The 2sσ level of NC¹²⁺ at R = 0.5 bohr

An electron in ℝ³ has H = −½Δ − 7/r_A − 6/r_B in atomic units, with A and B fixed 0.5 apart. In ξ = (r_A+r_B)/0.5 and η = (r_B−r_A)/0.5, 2sσ has axial angular momentum m = 0, one node in ξ and no node in η. We enclose the 2sσ eigenvalue E.

Bounds are rounded outwards (lower ones down, upper ones up). Gaps and percentages come from the printed numbers, unless stated otherwise.

At R = 0 the level is the 2s state of charge 13, at −169/8. At large R, 2sσ becomes A's n = 2 parabolic state with n₁ = 1, n₂ = 0, at −49/8.

With E = −8p², 2r_Ar_B(H−E) splits into
X = −∂(ξ²−1)∂ + p²(ξ²−1) − 6.5ξ on ξ > 1 and Y = −∂(1−η²)∂ + p²(1−η²) − 0.5η on |η| < 1.
Let α be X's second eigenvalue, and β Y's lowest. Both grow with p, and they cancel at the p of 2sσ. So any p and λ with α ≥ λ ≥ −β prove E ≥ −8p², and the reverse inequalities prove the reverse.

For a lower bound take p = 1.29 and λ = −0.97, and put ν = 6.5/2p = 325/129 and x = 2.58(ξ−1). Expand in Laguerre functions, f = e^(−x/2) Σ cₖLₖ(x). X is the diagonal 5.16(k+1/2) − ν(ν−1) − 6.5, plus D†D with D = x d/dx + x/2 − 196/129. D†D is a sum of squares that link neighbouring k. Dropping the squares that reach k ≥ 3 can only lower X + 0.97. It leaves a diagonal tail ≥ 8.70 and this form, exact in the proof and rounded here:
−6.778c₀² − 1.618c₁² + 3.542c₂² + (1.519c₀ + c₁)² + (0.5194c₁ + 2c₂)².
Gaussian elimination, here and below on the exact form, gives the pivots −4.47 (c₀), 0.168 (c₁), 1.13 (c₂). Each negative one counts an eigenvalue under λ, and with one negative pivot, α ≥ −0.97.

On series Σ (2l+1)uₗPₗ(η) of Legendre polynomials, Y − 0.97 has the form Σ [(2l+1)(l²+l−1.47)uₗ² + 0.5(l+1)(uₗ−uₗ₊₁)² + 1.6641(l+1)(l+2)(uₗ−uₗ₊₂)²/(2l+3)]. Dropping the squares that reach l ≥ 4 leaves a tail ≥ 18.53 and this symmetric 4×4 band matrix:
l | diagonal | to l+1 | to l+2 | pivot
0 | 0.1394 | −0.5 | −1.109 | 0.139
1 | 5.087 | −1 | −1.997 | 3.29
2 | 26.26 | −1.5 | – | 9.90
3 | 77.21 | – | – | 73.9
With no negative pivot, β ≥ 0.97 and E ≥ −8(1.29)² ≥ −13.32.

For an upper bound keep every square, but set the coefficients with k ≥ 3 or l ≥ 4 to zero, which can only raise α and β. At p = 1.28, λ = −1 and ν = 325/128, X + 1 gives
−6.848c₀² − 1.728c₁² + 3.392c₂² + (1.539c₀ + c₁)² + (0.5391c₁ + 2c₂)² + (−0.4609c₂)²,
with pivots −4.48 (c₀), 0.0917 (c₁), −5.08 (c₂), so α < −1. Y − 1 gives Σ [(2l+1)(l²+l−1.5)uₗ² + 0.5(l+1)(uₗ−uₗ₊₁)² + 1.6384(l+1)(l+2)(uₗ−uₗ₊₂)²/(2l+3)], which is about −0.66 at (u₀, u₁, u₂, u₃) = (18, 2, 1, 0). So β < 1 and E < −13.10.

Keeping N Laguerre and L Legendre terms, and tuning p, gives these bounds on E. The spreads are the distances between the two bounds on α, and on β, at the true p.
N | L | α spread | β spread | lower | upper | gap/(−E) | time
0 | 0 | – | – | −19.3 | none | – | 8 ms
3 | 2 | 0.004 | 1 | −15.4 | −13.1 | 17% | 10 ms
3 | 4 | 0.004 | 0.005 | −13.224 | −13.208 | 0.12% | 8 ms
4 | 6 | 0.0002 | 2×10⁻⁶ | −13.21182 | −13.21146 | 0.0027% | 10 ms
5 | 6 | 2×10⁻⁵ | 2×10⁻⁶ | −13.211643 | −13.211607 | 0.00027% | 9 ms
6 | 8 | 2×10⁻⁶ | 2×10⁻¹⁰ | −13.2116237 | −13.2116197 | 3.0×10⁻⁵% | 10 ms
8 | 8 | 6×10⁻⁸ | 2×10⁻¹⁰ | −13.211621561 | −13.211621460 | 7.6×10⁻⁷% | 8 ms
The first row, with no squares, solves 6p + 3.25/p − 10.5625/p² = 7. With long cuts but one whole group of squares omitted, the bound is −15.7 without D†D (19% too low), −15.3 without p²(1−η²) (16% too low) and −13.95 without 0.5(1−η) (5.6% too low).

Uncertified, the eigenfunctions of X and Y for 2sσ have ⟨ξ⟩ = 2.053, ⟨ξ²⟩ = 5.273, ⟨η⟩ = 0.229 and ⟨η²⟩ = 0.399. So ⟨1/r_A⟩ = 4(2.053 + 0.229)/(5.273 − 0.399) = 1.87, ⟨1/r_B⟩ = 4(2.053 − 0.229)/(5.273 − 0.399) = 1.50. Their unrounded values give ⟨−½Δ⟩ = 8.88 and, by the virial theorem, dE/dR = 8.7.

Changing B's charge at R = 0.5, cuts that reach a gap of 0.01% before rounding give:
Z_B | p | N | L | E
0 | 0.88 | 2 | 5 | [−6.1254, −6.1249]
1.5 | 0.98 | 4 | 5 | [−7.6760, −7.6754]
3 | 1.1 | 4 | 5 | [−9.3399, −9.3391]
4.5 | 1.2 | 4 | 5 | [−11.153, −11.152]
6 | 1.3 | 4 | 5 | [−13.212, −13.211]